Spin-1 Ising chain, with J₁, J₂, K₂, L and D

An infinite chain has spins S = 0 or ±1. The energy is the sum over i of w = J₁Sᵢ₋₁Sᵢ + J₂Sᵢ₋₂Sᵢ + K₂Sᵢ₋₂²Sᵢ² + LSᵢ₋₂Sᵢ₋₁²Sᵢ + DSᵢ². Bound the least energy per site, E₀, over all sequences, for (J₁, J₂, K₂, L, D) = (−2, 3, 2, −2, −1), (1, −9, 1, 2, 6) and (6, 4, 5, −3, 1).

A sequence is a walk v → v′ on 9 states, the last two symbols, and w(x) is the cost of appending x. For any function u, u(v′) − u(v) telescopes, so E₀ ≥ min [w + u(v′) − u(v)] over all steps. Any cycle's mean cost is an upper bound, and the best u reaches the minimum mean cycle.

For (−2, 3, 2, −2, −1), no step is cheaper than appending + to 0+, so E₀ ≥ −2 − 1 = −3. Let fₖ(v) = min [w + fₖ₋₁(v′)], with f₀ = 0, be the least cost of k steps from v.

v | w(+) | w(0) | w(−) | f₁ | f₂ | f₃ | f₄
++ | 0 | 0 | 2 | 0 | −2 | −5 | −5
+0 | 4 | 0 | −2 | −2 | −5 | −5 | −7
+− | 4 | 0 | −2 | −2 | −2 | −5 | −7
0+ | −3 | 0 | 1 | −3 | −3 | −5 | −8
00 | −1 | 0 | −1 | −1 | −4 | −4 | −6
0− | 1 | 0 | −3 | −3 | −3 | −5 | −8
−+ | −2 | 0 | 4 | −2 | −2 | −5 | −7
−0 | −2 | 0 | 4 | −2 | −5 | −5 | −7
−− | 2 | 0 | 0 | 0 | −2 | −5 | −5

Cutting the walk into free pieces of k steps gives E₀ ≥ min fₖ/k = −3, −5/2, −5/3, −2. Karp's algorithm finds the cycle (++0−−0), which gives E₀ ≤ −5/3, leaving gaps of 24%, 15%, 0, 5.9%. Gaps are relative to the full range of the energy per site, from the minimum to the maximum mean cycle, 17/3. Take u = min [fₖ + (5/3)k] over k = 0 to 4. Then no excess Δ = w + u(v′) − u(v) + 5/3 is negative:

v | u | Δ(+) | Δ(0) | Δ(−)
++ | 0 | 5/3 | 0 | 10/3
+0 | −5/3 | 6 | 8/3 | 0
+− | −1/3 | 17/3 | 1/3 | 0
0+ | −4/3 | 0 | 4/3 | 11/3
00 | −2/3 | 0 | 5/3 | 0
0− | −4/3 | 11/3 | 4/3 | 0
−+ | −1/3 | 0 | 1/3 | 17/3
−0 | −5/3 | 0 | 8/3 | 6
−− | 0 | 10/3 | 0 | 5/3

Δ vanishes along −0 → 0+ → ++ → +0 → 0− → −− → −0, which repeats (++0−−0), so E₀ = (J₁ − J₂ + K₂ + 2D)/3 = −5/3. No other cycle ties. A cheapest fault, …(++0−−0) ++0−0 (++0−−0)…, pays 4/3 on 0− → −0. Now vary D alone. As E₀ is concave, certificates at the crossings and limits (not shown) prove the whole table.

a ground state | E₀ | range
(+) | 1 + D | D ≤ −6
(++0−−0) | (2D − 3)/3 | −6 ≤ D ≤ 3/2
(0) | 0 | D ≥ 3/2

For (1, −9, 1, 2, 6), no step is cheaper than appending + to +0, so E₀ ≥ −9 + 1 + 6 = −2.

v | w(+) | w(0) | w(−) | f₁ | f₂ | f₃ | f₄
++ | 1 | 0 | 13 | 0 | −2 | −2 | −4
+0 | −2 | 0 | 16 | −2 | −2 | −4 | −4
+− | −1 | 0 | 15 | −1 | −2 | −3 | −4
0+ | 7 | 0 | 5 | 0 | −2 | −2 | −4
00 | 6 | 0 | 6 | 0 | 0 | 0 | 0
0− | 5 | 0 | 7 | 0 | −2 | −2 | −4
−+ | 15 | 0 | −1 | −1 | −2 | −3 | −4
−0 | 16 | 0 | −2 | −2 | −2 | −4 | −4
−− | 13 | 0 | 1 | 0 | −2 | −2 | −4

So E₀ ≥ min fₖ/k = −2, −1, −4/3, −1. Karp's algorithm finds the cycle (+0), which gives E₀ ≤ −1, leaving gaps of 6.7%, 0, 2.2%, 0. Gaps are relative to the full range, 15. Take u = min [fₖ + k] over k = 0 to 4. Then no excess Δ = w + u(v′) − u(v) + 1 is negative:

v | u | Δ(+) | Δ(0) | Δ(−)
++ | 0 | 2 | 0 | 14
+0 | −1 | 0 | 2 | 18
+− | 0 | 0 | 0 | 16
0+ | 0 | 8 | 0 | 6
00 | 0 | 7 | 1 | 7
0− | 0 | 6 | 0 | 8
−+ | 0 | 16 | 0 | 0
−0 | −1 | 18 | 2 | 0
−− | 0 | 14 | 0 | 2

Δ vanishes along +0 → 0+ → +0, which repeats (+0), so E₀ = (J₂ + K₂ + D)/2 = −1. The only other such cycles, (+−) and (0−), share no state with it or each other, so there is no residual entropy. Now vary J₂ alone.

a ground state | E₀ | range
(+−) | 8 + J₂ | J₂ ≤ −9
(+0) | (7 + J₂)/2 | −9 ≤ J₂ ≤ −7
(0) | 0 | −7 ≤ J₂ ≤ 5
(++−−) | 5 − J₂ | J₂ ≥ 5

For (6, 4, 5, −3, 1), no step is cheaper than appending − to 0+, so E₀ ≥ −6 + 1 = −5.

v | w(+) | w(0) | w(−) | f₁ | f₂ | f₃ | f₄
++ | 13 | 0 | −1 | −1 | −1 | −3 | −4
+0 | 10 | 0 | 2 | 0 | −3 | −4 | −4
+− | 1 | 0 | 11 | 0 | 0 | −3 | −4
0+ | 7 | 0 | −5 | −5 | −5 | −5 | −8
00 | 1 | 0 | 1 | 0 | −4 | −4 | −4
0− | −5 | 0 | 7 | −5 | −5 | −5 | −8
−+ | 11 | 0 | 1 | 0 | 0 | −3 | −4
−0 | 2 | 0 | 10 | 0 | −3 | −4 | −4
−− | −1 | 0 | 13 | −1 | −1 | −3 | −4

So E₀ ≥ min fₖ/k = −5, −5/2, −5/3, −2. Karp's algorithm finds the cycle (+0−), which gives E₀ ≤ −1, leaving gaps of 29%, 11%, 4.8%, 7.1%. Gaps are relative to the full range, 14. Take u = min [fₖ + k] over k = 0 to 4. Then no excess Δ = w + u(v′) − u(v) + 1 is negative:

v | u | Δ(+) | Δ(0) | Δ(−)
++ | 0 | 14 | 0 | 0
+0 | −1 | 8 | 0 | 0
+− | 0 | 2 | 0 | 12
0+ | −4 | 12 | 4 | 0
00 | −2 | 0 | 1 | 0
0− | −4 | 0 | 4 | 12
−+ | 0 | 12 | 0 | 2
−0 | −1 | 0 | 0 | 8
−− | 0 | 0 | 0 | 14

Δ vanishes along 0− → −+ → +0 → 0−, which repeats (+0−), so E₀ = (K₂ + 2D − J₁ − J₂)/3 = −1. Other cycles, such as (+−0), (+00−) and (+−00), have no excess either. In all, 10 steps on 7 states lie on such cycles. The largest eigenvalue of their adjacency matrix is the root 1.3532 of x³ − x² + x − 2, whose logarithm, 0.302, is the residual entropy per site. Now vary J₂ alone.

a ground state | E₀ | range
(+−) | J₂ − 3 | J₂ ≤ 2
(+00−) | −1 | 2 ≤ J₂ ≤ 4
(+0−) | (1 − J₂)/3 | 4 ≤ J₂ ≤ 13
(++−−) | 9 − J₂ | J₂ ≥ 13